Choosing moments to bound the energy of a seven-site cluster with nine bonds in the attractive Hubbard model

The seven sites have one orbital each, and the nine bonds are 1–2–…–7, 1–5, 2–7 and 4–6. The Hamiltonian is H = −t Σ hᵢⱼ + U Σ nᵢ↑nᵢ↓, where hᵢⱼ = Σσ (c†ᵢσ cⱼσ + h.c.) hops along a bond. Here t = −1 and U = −6, so energies are in units of |t|.

E₀ is the lowest energy of this finite lattice model with nine electrons. Which of 10 families of constraints raise a lower bound on it most?

Bounds are rounded outwards (lower ones down, upper ones up), and in the table of candidates, shares between 1.5% and 2% are rounded down. Unless stated otherwise, gaps and percentages come from the printed numbers.

The one-electron levels are −1.866, −1.618 (twice), 0.618 (twice), 1.211 and 2.655, so nine free electrons leave an open shell, with three in the two orbitals at 0.618, at a total of −8.35. With the interaction, the best determinant found gives E₀ ≤ −27.6334, and a Lanczos vector of spin 1/2 over 735 determinants gives E₀ ≤ −28.5909. Their difference, 0.9575, serves as the correlation energy.

A ground state chosen with total Sᶻ = ½ makes the matrix ⟨A†B⟩ positive semidefinite for A, B in any list of operators, and has ⟨A†(Σnᵢ − 9)⟩ = ⟨A†(Sᶻ − ½)⟩ = 0, so the least ⟨H⟩ under these conditions is a lower bound. The first list has 1, cᵢσ, nᵢ, nᵢ↑nᵢ↓, cᵢ↑cᵢ↓, the spins Sᵢ and their adjoints. Averaging over the six permutations of the sites that preserve H leaves 81 unknown moments, and the bound is −32.3505, which up to rounding is the free value plus U for four pairs. No state has the optimal moments found. They make site 2 empty, single and double with probabilities p₀ = 0.5532, p₁ = 0.0002 and p₂ = 0.4466, for which Cauchy–Schwarz limits √(⟨h₁₂⟩² + ⟨h₂₃⟩² + ⟨h₂₇⟩²) to √(8p₁)(√p₀ + √p₂) = 0.06, yet they have √(1.111² + 1.111² + 1.111²) = 1.92.

At site 2 the equations of motion are
  [c₂↑, H] = c₁↑ + c₃↑ + c₇↑ − 6n₂↓c₂↑,
  [n₂↓c₂↑, H] = −6n₂↓c₂↑ + (n₂↓c₁↑ − S⁻₂c₁↓ + c†₁↓c₂↑c₂↓) + (n₂↓c₃↑ − S⁻₂c₃↓ + c†₃↓c₂↑c₂↓) + (n₂↓c₇↑ − S⁻₂c₇↓ + c†₇↓c₂↑c₂↓).
They suggest some of these 10 candidates, each taken together with adjoints, spin-rotated images and i ↔ j:
- Hubbard operators: nᵢ↓cᵢ↑ on the 7 sites
- bond hops: c†ᵢσ cⱼσ′ on the 9 bonds
- bond pairs: cᵢσ cⱼσ′ on the 9 bonds
- spin-dressed electrons: Sᶻᵢcⱼ↑ + S⁻ᵢcⱼ↓ on the 9 bonds
- pair-dressed holes: c†ⱼ↓cᵢ↑cᵢ↓ on the 9 bonds
- spin-3/2 operators: S⁺ᵢcⱼ↓ on the 9 bonds
- electron triples: cᵢ↑cᵢ↓cⱼ↑ on the 9 bonds
- distant spin dressings: Sᶻᵢcₖ↑ + S⁻ᵢcₖ↓ on the 12 pairs i, k two bonds apart
- distant pair dressings: c†ₖ↓cᵢ↑cᵢ↓ on the 12 pairs i, k two bonds apart
- two-site density matrices: ρ ⪰ 0 on the 9 bonds

Each round tries every candidate left. The table gives the share of the remaining gap that it closes, and the best is kept. A row ends when its family is kept. We stop after six rounds. Figures for sets whose bounds aren't printed use unrounded values.

candidate | round 1 | round 2 | round 3 | round 4 | round 5 | round 6
Hubbard operators | 64%
bond hops | 55% | 6% | 9% | 8% | 5% | 0.3%
bond pairs | 0% | 0% | 30%
spin-dressed electrons | 38% | 16% | 15% | 11% | 22%
pair-dressed holes | 0% | 24%
spin-3/2 operators | 0.2% | 1% | 3% | 12%
electron triples | 0% | 0% | 29% | 7% | 1.6% | 1%
distant spin dressings | <0.1% | 12% | 8% | 4% | 6% | 15%
distant pair dressings | 0% | 14% | 20% | 9% | 12% | 15%
two-site density matrices | 45% | 23% | 21% | 3% | 5% | 0.1%

round | added | moments | largest block | seconds for the kept set | E₀ ≥ | gap/correlation energy
1 | Hubbard operators | 113 | 14 | 0.07 | −29.9622 | 143%
2 | pair-dressed holes | 229 | 21 | 0.2 | −29.6366 | 109%
3 | bond pairs | 270 | 21 | 0.2 | −29.3260 | 77%
4 | spin-3/2 operators | 500 | 32 | 0.6 | −29.2397 | 68%
5 | spin-dressed electrons | 696 | 43 | 1.5 | −29.0974 | 53%
6 | distant spin dressings | 1049 | 56 | 4.0 | −29.0196 | 45%

The pair-dressed holes work together with the Hubbard operators: they raise the bound by under 0.001 in round 1, but by 0.3256 in round 2. Once the Hubbard operators are in, the gain from bond hops falls from 2.079 to 0.080. Leaving one family out of the final set multiplies its gap by 1.96 (Hubbard operators), 1.31 (pair-dressed holes), 1.17 (bond pairs), 1.26 (spin-3/2 operators), 1.42 (spin-dressed electrons) and 1.18 (distant spin dressings).

Here are some uncertified moments of the optima found, beside the symmetry-averaged trial state's. Spin correlations are left out where the energy needn't fix them yet.

moment | round 1 | round 2 | round 6 | trial state
⟨n₁⟩ | 1.345 | 1.314 | 1.360 | 1.562
⟨n₂⟩ | 1.115 | 1.166 | 1.066 | 0.661
⟨n₄⟩ | 1.284 | 1.298 | 1.284 | 1.217
⟨n₁↑n₁↓⟩ | 0.592 | 0.572 | 0.591 | 0.683
⟨n₂↑n₂↓⟩ | 0.434 | 0.455 | 0.400 | 0.206
⟨n₄↑n₄↓⟩ | 0.532 | 0.536 | 0.525 | 0.481
⟨h₁₂⟩ | −0.815 | −0.797 | −0.763 | −0.783
⟨h₁₅⟩ | −0.744 | −0.766 | −0.657 | −0.492
⟨h₄₅⟩ | −0.817 | −0.757 | −0.758 | −0.858
⟨S₁·S₂⟩ | – | – | −0.026 | −0.030
⟨S₁·S₅⟩ | – | – | −0.023 | −0.013
⟨S₄·S₅⟩ | – | – | −0.025 | −0.036

The mean occupations per one-electron orbital, each rounded on its own, are:

level | round 1 | round 2 | round 6 | trial state
−1.866 | 1.931 | 1.930 | 1.855 | 1.802
−1.618 | 1.934 | 1.923 | 1.868 | 1.853
0.618 | 1.164 | 1.115 | 1.229 | 1.428
1.211 | 0.706 | 0.799 | 0.739 | 0.340
2.655 | 0.165 | 0.195 | 0.211 | 0.295

With the multipliers checked in interval arithmetic, the families kept give −29.0196 ≤ E₀ ≤ −28.5909. For other values of U, here is the bracket with the first list and Hubbard operators, and the share of it that one more family closes.

U | −8 | −2 | 1 | 2 | 4 | 8 | 16
E₀ ≤ | −36.100 | −14.536 | −5.557 | −2.966 | 1.790 | 10.464 | 26.974
E₀ ≥ | −37.631 | −15.102 | −5.777 | −3.499 | 0.808 | 9.133 | 25.403
bond hops | 5% | 12% | 12% | 4% | 2% | 6% | 9%
bond pairs | 0% | 0% | 1% | 0% | 0% | 0% | 0%
spin-dressed electrons | 15% | 25% | 65% | 64% | 62% | 63% | 63%
pair-dressed holes | 24% | 32% | 31% | 15% | 8% | 5% | 3%
spin-3/2 operators | 1% | 2% | 7% | 1% | 0.4% | 0.3% | 0.3%
electron triples | 0% | 0% | 0% | 0% | 0% | 0% | 0%
distant spin dressings | 9% | 21% | 52% | 48% | 38% | 28% | 17%
distant pair dressings | 13% | 20% | 15% | 11% | 7% | 4% | 2%
two-site density matrices | 27% | 24% | 15% | 8% | 12% | 22% | 35%